Second-order perturbation theory made rigorous: a lower bound on the ¹D° energy of Pd⁴⁰⁺

In Pd⁴⁰⁺, N = 6 electrons move around a fixed nucleus of charge Z = 46. In atomic units their nonrelativistic Hamiltonian is H = Σ h_i + Σ 1/r_ij, with h = −½∇² − Z/r and the second sum over the 15 pairs. We bound E, the lowest energy with total spin S = 0, orbital angular momentum L = 2 and odd parity, in the continuum and not just in a basis set. H conserves those and the z components of S and L, so we fix them all. States and levels of H always mean those of this sector. Working is shown rounded, but the final bounds have been verified in interval arithmetic from the exact integrals. Bounds on E are rounded outwards, and the windows between them come from the printed numbers. Some other working uses unrounded values, so its last digits may not match, and a number printed as zero may only be small.

Shells and pairs
The levels of h are −Z²/2n², which is −1058 for the K shell (1s) and −264.5 for the L shell (2s and 2p). Call everything orthogonal to them external, or X. There h ≥ −Z²/18 = −117.6. The lowest occupation of the shells is K²L⁴, with a one-electron energy of −(3/2)Z² = −3174. Its only ¹D° term comes from the configuration 1s² 2s 2p³. Call it Φ. Here are the hydrogenic pair states ψ, with the mean number of pairs that Φ has in each. The last column is the squared norm of the part of ψ/r₁₂ in which both electrons are external.
pair | number | ⟨r₁₂⟩ | ⟨1/r₁₂⟩ | both external
1s² ¹S | 1 | 0.04755 | 28.75 | 405
1s2s ¹S | 1/2 | 0.1341 | 10.66 | 76.9
1s2s ³S | 3/2 | 0.1361 | 8.645 | 2.09
1s2p ¹P° | 3/2 | 0.1110 | 11.95 | 40.0
1s2p ³P° | 9/2 | 0.1170 | 10.38 | 9.27
2s² ¹S | 0 | 0.1840 | 6.918 | –
2s2p ¹P° | 3/2 | 0.1462 | 8.805 | 27.1
2s2p ³P° | 3/2 | 0.1936 | 6.109 | 3.37
2p² ¹S | 0 | 0.1485 | 9.973 | –
2p² ³P | 3/2 | 0.1569 | 7.547 | 7.63
2p² ¹D | 3/2 | 0.1536 | 8.517 | 27.2
The pairs 2s² ¹S and 2p² ¹S have the same symmetry. The element between them is 0.04104 for r₁₂.

The upper bound
Summed over the pairs, the repulsion is 28.75 + (1/2)·10.66 + (3/2)·8.645 + (3/2)·11.95 + (9/2)·10.38 + (3/2)·8.805 + (3/2)·6.109 + (3/2)·7.547 + (3/2)·8.517 = 158.2, so the hydrogenic state has the energy −3015.8. With Z − q in place of Z in its orbitals, it has −(3/2)(Z² − q²) + 3.439(Z − q). That is least at q = 1.15, and gives E ≤ −3017.7. Hydrogenic orbitals with the separate charges 45.6 for 1s, 44.3 for 2s and 43.4 for 2p, made orthogonal in order of n, give E ≤ −3019.1.

Floors under the other states
Bazley's inequality says that 1/r₁₂ ≥ Π(Π r₁₂ Π)⁻¹Π for any projector Π on pair states. For each pair we may choose Π according to where the other electrons are, since that commutes with everything that acts on the pair. Take Π to project on the KK, KL or LL pair states, whichever makes the number of K electrons 2. The resulting Hamiltonian conserves the occupation of the shells. With two K electrons, each pair within the K and L shells keeps a repulsion of 1/⟨r₁₂⟩. The exception is 2s² ¹S with 2p² ¹S, whose 2 × 2 matrix has to be inverted. That gives them 5.791 and 7.175, with −1.600 between them. All other pairs keep nothing.

In K²L³X, the K and L electrons must have spin 1/2. Of such terms, 1s² 2s² 2p with 1s² 2p³ ²P° keeps the least repulsion, 21.03 + 7.455 + 3·7.346 + (1/2)·9.005 + (3/2)·8.548 + 5.791 + (1/2)·6.839 + (3/2)·5.165 = 84.8 in 1s² 2s² 2p, likewise 92.8 in 1s² 2p³, and −1.3 between them. The lower eigenvalue of that matrix is 84.6. In the same way, each other occupation that occurs in the sector has a floor under its energy.
occupation | one-electron energy ≥ | lowest term | repulsion kept | floor
K²L³X | −3027.1 | 1s² 2s² 2p with 1s² 2p³ ²P° | 84.6 | −2942.5
K²L²X² | −2880.1 | 1s² 2s² with 1s² 2p² ¹S | 55.9 | −2824.2
KL⁵ | −2380.5 | – | 0 | −2380.5
KL⁴X | −2233.6 | – | 0 | −2233.6
KL³X² | −2086.6 | – | 0 | −2086.6
L⁵X | −1440.1 | – | 0 | −1440.1
L⁴X² | −1293.1 | – | 0 | −1293.1
Of the remaining occupations that symmetry doesn't rule out, K²LX³ has the lowest floor, −2697.4.
Φ itself keeps a repulsion of 125.1, for an energy of −3048.9. So far, then, E ≥ −3049.0.

Treating Φ exactly
We needn't give up any repulsion in Φ. Let μ = ⟨Φ|H|Φ⟩ = −3015.8, and let R = (H − μ)Φ be the residual. Divide the states orthogonal to Φ into parts, such that H is at least the operator that equals μ + g_c on part c, and let w_c be the squared norm of R in that part. For a state aΦ + Σ χ_c, completing the square in each χ_c gives
⟨H − μ + x⟩ ≥ x|a|² + Σ [2 Re(a⟨χ_c|R⟩) + (x + g_c)|χ_c|²] ≥ [x − Σ w_c/(x + g_c)]|a|².
So E ≥ μ − x whenever every x + g_c is positive and x ≥ Σ w_c/(x + g_c). This is the Feshbach–Schur, or Löwdin, bound. Each gap g_c is a floor less μ.

Since Φ is an eigenstate of Σ h_i, R is just the part of (Σ 1/r_ij)Φ that is orthogonal to Φ. Its weight in KL³X² is (1/2)·76.9 + (3/2)·2.09 + (3/2)·40.0 + (9/2)·9.27 = 143. Its weight in K²L³X can be estimated from the spherical mean Y(r) of the potential that an outer electron feels from the others. The external part of Y times its orbital has a squared norm of ⟨Y²⟩ less the part within K and L, which is 2079 − 1826 = 253 for 2s and 2401 − 2163 = 238 for 2p. That adds up to 968 over the outer electrons, and with exchange and the other moves it is 812. Its whole squared norm is the variance σ² = 1721, and the lowest gap is g = 73.4. Temple's inequality would give x = σ²/g = 23.5. Our inequality with a single part needs x(x + 73.4) = 1721, or x = 18.7. But not all of R lies at the lowest floor. With one part for each occupation, x = 10.9:
part | weight w | gap g | w/(x + g)
K²L³X | 812 | 73.4 | 9.6
K²L²X² | 98.0 | 191.7 | 0.5
KL⁵ | 55.7 | 635.3 | 0.1
KL⁴X | 193 | 782.3 | 0.2
KL³X² | 143 | 929.2 | 0.2
L⁵X | 13.2 | 1576 | 0.0
L⁴X² | 405 | 1723 | 0.2

Step 1
We can divide a part further by the hydrogenic shell n of its external electrons, counting the continuum as n = ∞. Beyond shell n, each has h ≥ −Z²/2(n + 1)². At each step we try separating the next shell wherever we can, as far as n = 4 for one external electron and n = 3 for two.

Fixing the angular momentum l of a lone external electron fixes the parity of the others and limits their L, which can rule out their lowest term. In each part of K²L³X that isn't yet divided by l, we try separating the l with the most weight among those that would raise the floor.

The Hamiltonian H′ behind the floors discards D = H − H′ ≥ 0, whose mean in Φ is Δ = 158.2 − 125.1 = 33.1. With P = |Φ⟩⟨Φ|, our bound amounts to dropping (1 − P)D(1 − P). If we drop (1 − τP)D(1 − τP) instead, R is multiplied by τ, and Φ loses (1 − τ)²Δ. Writing s = Σ w_c/(x + g_c), the condition becomes x ≥ (1 − τ)²Δ + τ²s, which at the best τ is x ≥ sΔ/(s + Δ).

Of the seven divisions that we try, we list the best two.
try | x falls by
separate n = 3 in K²L³X | 2.3
separate l = 1 in K²L³X | 0.3
use the discarded repulsion | 2.5
So we use the discarded repulsion. Then x = 8.3, with s = 11.2.

Step 2
Of the seven divisions that we try, we list the best three.
try | x falls by
separate n = 3 in K²L³X | 1.4
separate l = 1 in K²L³X | 0.2
separate n = 3 in K²L²X² | 0.1
So we separate n = 3 in K²L³X. Then x = 6.9, with:
part | weight w | gap g | w/(x + g)
K²L³X with n = 3 for X | 275 | 73.4 | 3.4
K²L³X with n ≥ 4 for X | 537 | 124.8 | 4.1

Step 3
The floors don't need any repulsion in Φ. So where Π would put a pair's electron back in the L shell to make K²L⁴, we can instead project on pairs with that electron in shell n = 3. The largest eigenvalue of r₁₂ is under 13.62/Z with a K partner and 16.81/Z with an L partner, so that shell's floor in K²L³X rises by 46(2/13.62 + 3/16.81) = 15.0. But Φ then keeps only its KK repulsion, so Δ grows to 137.1.

Of the eight divisions that we try, we list the best three.
try | x falls by
separate l = 1 in K²L³X with n = 3 for X | 0.1
separate n = 4 in K²L³X | 0.3
separate n = 3 in K²L²X² | 0.1
let the n = 3 electron of K²L³X feel the repulsion | −0.8
So we separate n = 4 in K²L³X. Then x = 6.6, with:
part | weight w | gap g | w/(x + g)
K²L³X with n = 4 for X | 77.6 | 124.8 | 0.6
K²L³X with n ≥ 5 for X | 459 | 148.6 | 3.0

Step 4
Of the eight divisions that we try, we list the best three.
try | x falls by
separate l = 1 in K²L³X with n = 3 for X | 0.1
separate l = 1 in K²L³X with n ≥ 5 for X | 0.0
separate n = 3 in K²L²X² | 0.1
let the n = 3 electron of K²L³X feel the repulsion | −0.7
We keep a try only if it lowers x by at least 0.2, before rounding. Here none does, so we stop.

The proof
Take x = 6.6. The lowest gap of any state is 73.4, so every x + g_c is positive, and Σ w_c/(x + g_c) = 275.47/79.967 + 77.630/131.40 + 459.05/155.20 + 97.984/198.26 + 55.738/641.93 + 193.39/788.87 + 143.27/935.82 + 13.225/1582.4 + 405.39/1729.3 = 8.22. With Δ = 33.09, that makes sΔ/(s + Δ) = 6.58 ≤ x. So E ≥ μ − 6.6, with μ ≥ −3015.9.

Result
−3022.5 ≤ E ≤ −3019.1. The window of 3.4 is 2.1% of the hydrogenic state's repulsion, where Bazley's inequality alone left 29.9. For comparison, we try the hydrogenic states of eight other terms, each at its best q. Four come out below our window, and the highest of those is 1s² 2s 2p³ ⁵S°. It has a repulsion of 3.319Z, so with q = 1.11 its energy is at most −3023.1. That proves that the lowest ¹D° state lies at least 0.6 above the lowest ⁵S° state.